Is there a bond in the 7iφ state of an electron and the charges 1 and 0.8?

An electron in ℝ³ has H = −½Δ − 1/r_A − 0.8/r_B in atomic units, with A and B fixed R apart. In ξ = (r_A+r_B)/R and η = (r_B−r_A)/R, the level that becomes 7i in the united atom, 7iφ, has axial angular momentum m = 3, no node in ξ and 3 nodes in η. With its energy E(R), does W = E + 0.8/R have a well, or dip under its limit at infinite R?

Bounds are rounded outwards (lower ones down, upper ones up), with the well's depth rounded down and distances after "good to" up. The percentage comes from the printed numbers.

4fφ, 5gφ, 6hφ and 7iφ never cross, so at large R they end at −1/32 (n = 4 on A), −1/50 (n = 4 on B), −1/50 (n = 5 on A) and −1/72 (n = 6 on A), 7iφ with parabolic numbers n₁ = 0, n₂ = 2. There W ≈ −1/72 − 72/(5R²) + 792/(5R³) (uncertified), which attracts at long range through the n = 6 state's dipole in the field of charge 0.8.

With E = −2p²/R², 2r_Ar_B(H−E) is the sum of X = −∂(ξ²−1)∂ + 9/(ξ²−1) + p²(ξ²−1) − 1.8Rξ on ξ > 1 and Y = −∂(1−η²)∂ + 9/(1−η²) + p²(1−η²) − 0.2Rη on |η| < 1. X's lowest eigenvalue α and Y's fourth β grow with p and cancel at the level, so 7iφ lies above a trial energy exactly when α + β > 0 there. On Laguerre and Legendre series, X and Y are diagonal plus a sum of squares. Dropping the squares beyond a cut gives exact floors under α and β, and zeroing the coefficients beyond it gives ceilings.
An uncertified scan of the curve suggests three distances, and their energies the trial value W = −0.0173, where p² = 0.4R + 0.00865R²:
R = 40, p² ≈ 29.840: α ≥ −54 and β ≥ 60, so α + β ≥ 6.
R = 60, p² ≈ 55.140: α ≤ −76.8 and β ≤ 76.6, so α + β ≤ −0.2.
R = 80, p² ≈ 87.360: α ≥ −99.1 and β ≥ 99.8, so α + β ≥ 0.7.
So W is under −0.0173 at 60 but above it at 40 and 80, and has a minimum between. Shorter cuts at N Laguerre and L Legendre terms show how many that takes:
N | L | W(40) ≥ | W(60) ≤ | W(80) ≥ | well? | time
2 | 5 | −0.02048 | −0.01588 | −0.03157 | undecided | 7 ms
2 | 7 | −0.01515 | −0.01715 | −0.02034 | undecided | 8 ms
3 | 9 | −0.01346 | −0.01738 | −0.01773 | undecided | 8 ms
3 | 11 | −0.01346 | −0.01738 | −0.01715 | yes | 8 ms
4 | 13 | −0.01342 | −0.01738 | −0.01712 | yes | 8 ms

Closer triples narrow it. W(66) is at least 2.2×10⁻⁵ under W(64) and 5.2×10⁻⁶ under W(68). W(66.6) is at least 1.2×10⁻⁷ under W(66.4) and 1.4×10⁻⁷ under W(66.8). So a minimum lies within 0.2 of 66.6, where W ≤ −0.01755.

Here are more enclosures along 7iφ. The kinetic energy T, and W's slope, which the virial theorem gives as −(W+T)/R from unrounded values, are uncertified.
R | E | W + 1/72 | T | slope
40 | [−0.03342, −0.03341] | [0.00046, 0.00048] | 0.0299 | −0.00041
53 | [−0.03184, −0.03183] | [−0.00286, −0.00284] | 0.0240 | −0.00014
66 | [−0.02968, −0.02967] | [−0.00367, −0.00365] | 0.0178 | −4×10⁻⁶
83 | [−0.02659, −0.02658] | [−0.00307, −0.00305] | 0.0121 | 5.8×10⁻⁵
110 | [−0.02275, −0.02274] | [−0.00159, −0.00157] | 0.0109 | 4.2×10⁻⁵
170 | [−0.01909, −0.01908] | [−0.00050, −0.00048] | 0.0134 | 5.9×10⁻⁶
250 | [−0.01732, −0.01731] | [−0.00024, −0.00022] | 0.0137 | 1.8×10⁻⁶

To cover the gaps between these points, note that the product RE falls as R grows, with slope −T. So a floor under E at R keeps W ≥ −0.021 inwards as far as (RE + 0.8)/(−0.021):
E(250) ≥ −0.0174 gives RW ≥ −3.55, good to 170.
E(170) ≥ −0.0191 gives RW ≥ −2.447, good to 117.
E(117) ≥ −0.0221 gives RW ≥ −1.7857, good to 86.
E(86) ≥ −0.0261 gives RW ≥ −1.4446, good to 69.
E(69) ≥ −0.0292 gives RW ≥ −1.2148, good to 58.
E(58) ≥ −0.0311 gives RW ≥ −1.0038, good to 48.
E(48) ≥ −0.0326 gives RW ≥ −0.7648, good to 37.
E(37) ≥ −0.0337 gives RW ≥ −0.4469, good to 22.
E(22) ≥ −0.0339 gives RW ≥ 0.0542, good to 0.
That is 9 steps. W ≥ −0.0182 takes 21 steps (0.2 s). W ≥ −0.01765 takes 52 steps (0.4 s).

So the least W for R ≤ 250 is in [−0.01765, −0.01755], a gap of 2.7% of the depth 0.00366 that comes next. 7iφ is bound by at least 0.00366 hartree (0.099 eV) against −1/72. Multiplying both charges by t, at R/t, multiplies E by t² and the repulsion by t³, so it stays bound for t < 1 + 0.00366×66.6/0.8, which is at least 1.30.